Four bosons in a quartic double well, in one dimension

Four bosons (ħ = m = 1) move in the continuum on the whole line, in the potential v(x) = 0.02x⁴ − 0.08x². They have the Gaussian repulsion w(r) = 2 exp(−4r²). E is the lowest level, and E′ the second level.

Bounds, including those on v, orbital energies and Onsager's cost, are rounded outwards (lower ones down, upper ones up); a tiny safety margin can shift even round values. Gaps come from the printed numbers.

Cutting the line at ±6 with Neumann conditions can only lower E, and v ≥ 23.039 outside. With one, two, three or four particles out there, their repulsion dropped and the rest bounded as below, the energy is at least 0.962 + 23.039 = 24.001, 0.397 + 2 × 23.039 = 46.475, 0.082 + 3 × 23.039 = 69.199 or 4 × 23.039 = 92.156. So a lower bound for |x| < 6 holds on the whole line, up to 24.001.

Inside the cuts, orbitals 1 to 4 have energies of at least 0.082, 0.417, 0.968, 1.611. Dropping w gives E ≥ 4 × 0.082 = 0.328.

Onsager: w is positive definite, so the four particles with countercharges 0.5, 0.7, 0.7 and 0.5 at −2, −0.75, 0.75 and 2 have energy ≥ 0, self-terms included. In place of their repulsion, v gains 0.5w(|x + 2|) + 0.7w(|x + 0.75|) + 0.7w(|x − 0.75|) + 0.5w(|x − 2|), at a cost of ½(4 + 0.5² + 0.7² + 0.7² + 0.5²)w(0) + 0.7w(1.25) + 0.49w(1.5) + 0.7w(2.75) + 0.25w(4) ≤ 5.483. The new levels inside the cuts give E ≥ 4 × 0.882 − 5.483 = −1.955, worse than dropping w.

A preliminary trial state gives E ≤ 1.86. Bazley's inequality w ≥ P[P(w + c)⁻¹P]⁻¹P − c holds for any projection P and shift c > 0. If P keeps the orbital products with energy under the cutoff 1.86 + 6c, all others stay at or above 1.86, and a finite matrix gives the bound. Projected singly, the pairs in the orbitals (1,1,1,1), even or odd under exchange, would trade means for harmonic means:
pair | number | ⟨w⟩ | 1/⟨1/(w + 0.2)⟩ − 0.2
(1,1) even | 6 | 0.393 | 0.088
First order is about 0.328 + 6 × 0.393 ≈ 2.686. The cutoff 3.06 keeps 20 states and gives 1.072. The best trial state's main configurations in the first eight orbitals have these uncertified weights.
orbitals | energy | in that matrix's lowest state | in the best trial state
(1,1,1,1) | 4 × 0.082 = 0.328 | 0.8516 | 0.5944
(1,1,1,3) | 3 × 0.082 + 0.968 = 1.214 | 0.0715 | 0.1949
(1,1,2,2) | 2 × 0.082 + 2 × 0.417 = 0.998 | 0.0695 | 0.1435
(2,2,2,2) | 4 × 0.417 = 1.668 | 0.0020 | 0.0118
(1,3,3,3) | 0.082 + 3 × 0.968 = 2.986 | 0.0007 | 0.0084
(1,1,4,4) | 2 × 0.082 + 2 × 1.611 = 3.386 | left out | 0.0080
(1,2,3,4) | 0.082 + 0.417 + 0.968 + 1.611 = 3.078 | left out | 0.0080
all others | – | 0.0047 | 0.0310

Rayleigh–Ritz with walls at ±6 gives upper bounds, and gaps are relative to w's effect, 1.48.
c | cutoff | Neumann states | lower | upper | gap | time
0.2 | 3.06 | 20 | 1.07 | 1.98 | 61% | 60 ms
0.5 | 4.86 | 51 | 1.47 | 1.87 | 27% | 70 ms
1 | 7.86 | 151 | 1.67 | 1.84 | 11% | 0.12 s
2 | 13.86 | 607 | 1.783 | 1.813 | 2.0% | 0.47 s
3 | 19.86 | 1517 | 1.8008 | 1.8093 | 0.57% | 2.6 s
At the fixed cutoff 13.86, c = 0.1 gives 1.625, c = 1 gives 1.763, c = 2 gives 1.783 and c = 2.2 gives only the omitted states' 13.86 − 6 × 2.2 = 0.66. Altogether 1.8008 ≤ E ≤ 1.8093.

The same method encloses the other states.
state | bound without w (inside the cuts) | main orbitals and weight | lower | upper | minus E
second level | 0.663 | (1,1,1,2), 53% | 2.321 | 2.358 | [0.5117, 0.5572]
third level | 0.998 | (1,1,2,2), 22% | 2.770 | 2.808 | [0.9607, 1.0072]

Other repulsions give:
w | E | E′ − E
0.2 exp(−4r²) | [0.5500, 0.5512] | [0.3682, 0.3708]
0.5 exp(−4r²) | [0.8293, 0.8347] | [0.4077, 0.4189]
exp(−4r²) | [1.207, 1.223] | [0.453, 0.485]
3 exp(−4r²) | [2.211, 2.253] | [0.506, 0.648]